Ranking 4 shapes of H₆⁵⁺

Shape I: Sites 1–6 are fixed at (0,0,0), (0,1,1), (1,0,1), (1,1,2), (1,2,1) and (2,2,2), in units of 1.6/√2.
Shape II: Sites 1–6 are fixed at (0,0,1), (1,1,1), (1,2,0), (1,2,2), (2,2,1) and (3,3,1), in units of 1.6/√2.
Shape III: Sites 1–6 are fixed at (0,0,1), (1,0,0), (1,1,1), (2,0,1), (2,1,0) and (3,1,1), in units of 1.6/√2.
Shape IV: Sites 1–6 are fixed at (0,0,1), (0,1,0), (0,2,1), (1,1,1), (2,1,0) and (2,2,1), in units of 1.6/√2.
Each site holds a proton. An electron in ℝ³ has H = −½Δ − Σ Zᵢ/rᵢ in atomic units, Zᵢ being the 6 charges and rᵢ its distances to them. How do I, II, III and IV rank by the ground energy E, and by E + U with the nuclear repulsion U?

Bounds are rounded outwards (lower ones down, upper ones up). Differences and the percentage come from the printed bounds.

First, each one's point group, its repulsion, and the upper bound from an atomic orbital exp(−Zᵢrᵢ) on the best site:
I (C₂): U = 9/1.6 + 1/√5.12 + 4/√7.68 + 1/√15.36 is in [7.765472, 7.765473]. Site 2 feels the potential 4/1.6 + 1/2.77 ≈ 2.86, and gives E ≤ −3.09.
II (C₂v): U = 7/1.6 + 1/√5.12 + 4/√7.68 + 2/3.2 + 1/4.8 is in [7.093650, 7.093651]. Site 2 feels the potential 4/1.6 + 1/3.2 ≈ 2.81, and gives E ≤ −3.04.
III (C₂): U = 10/1.6 + 2/√5.12 + 2/√7.68 + 1/√12.8 is in [8.135079, 8.135080]. Site 3 feels the potential 4/1.6 + 1/2.26 ≈ 2.94, and gives E ≤ −3.16.
IV (C₁): U = 8/1.6 + 3/√5.12 + 3/√7.68 + 1/3.2 is in [7.720856, 7.720857]. Site 4 feels the potential 5/1.6 ≈ 3.13, and gives E ≤ −3.29.

By Lieb's monotonicity theorem, E can't fall if none of the 15 distances shrinks.
E(I) ≤ E(II): sending I's sites 1–6 to II's 1, 2, 3, 5, 4, 6 stretches R₁₃ from 1.6 to 2.77, R₁₄ from 2.77 to 3.2, R₁₆ from 3.92 to 4.8, R₂₆ from 2.77 to 3.2 and R₅₆ from 1.6 to 2.77.
E(III) ≤ E(I): going from one to the other stretches R₁₄ from 2.26 to 2.77, R₁₆ from 3.58 to 3.92, R₃₅ from 1.6 to 2.26 and R₃₆ from 2.26 to 2.77.

Write E = −k²/2. Relative to −½Δ + k²/2, each k/rᵢ has the eigenvalue 1/n on the nth shell of Sturmians (hydrogen orbitals with exponent k) about its site. Raising these to 1/(N+1) past shell N can only strengthen the attraction, and dropping them only weaken it, so finite matrices enclose E (Birman–Schwinger). The table has these enclosures, and how many of the 6 pairs they order.
N | I | II | III | IV | by E | by E+U | time
2 | [−4.15, −2.50] | [−4.08, −2.32] | [−4.23, −2.67] | [−4.13, −2.48] | 0 | 0 | 70 ms
4 | [−3.69, −3.49] | [−3.53, −3.24] | [−3.85, −3.69] | [−3.69, −3.55] | 2 | 5 | 0.1 s
6 | [−3.659, −3.626] | [−3.487, −3.445] | [−3.821, −3.794] | [−3.666, −3.641] | 5 | 6 | 0.4 s
8 | [−3.653, −3.639] | [−3.480, −3.463] | [−3.816, −3.804] | [−3.661, −3.649] | 5 | 6 | 1.8 s

N = 8 leaves open I/IV in E. The ground state is invariant under its point group, and the same shells give a floor ρ under the second invariant level. So an invariant Gaussian trial function with variance σ² has Temple's E ≥ ⟨H⟩ − σ²/(ρ − ⟨H⟩).
I: 339 functions (17 s) give E ≤ ⟨H⟩ ≤ −3.6475998 and σ² ≤ 4.96×10⁻⁵; with ρ = −2.45, E(I) ≥ −3.6475998 − 4.96×10⁻⁵/1.1975998 ≥ −3.647642.
IV: 678 functions (27 s) give E ≤ ⟨H⟩ ≤ −3.6563903 and σ² ≤ 4.69×10⁻⁵; with ρ = −2.91, E(IV) ≥ −3.6563903 − 4.69×10⁻⁵/0.7463903 ≥ −3.656454.

With the best bounds above, the differences in E are IV − III in [0.147, 0.160], I − IV in [0.00874, 0.00886] and II − I in [0.167, 0.185]. So III < IV < I < II. The widest enclosure is 5.2% of the least difference between III and II, 0.324. Despite a smaller U, IV binds the electron better than I. The single orbitals wrongly put IV below III. The differences in E + U are IV − II in [0.433, 0.451], I − IV in [0.05336, 0.05348] and III − I in [0.201, 0.214]. So II < IV < I < III.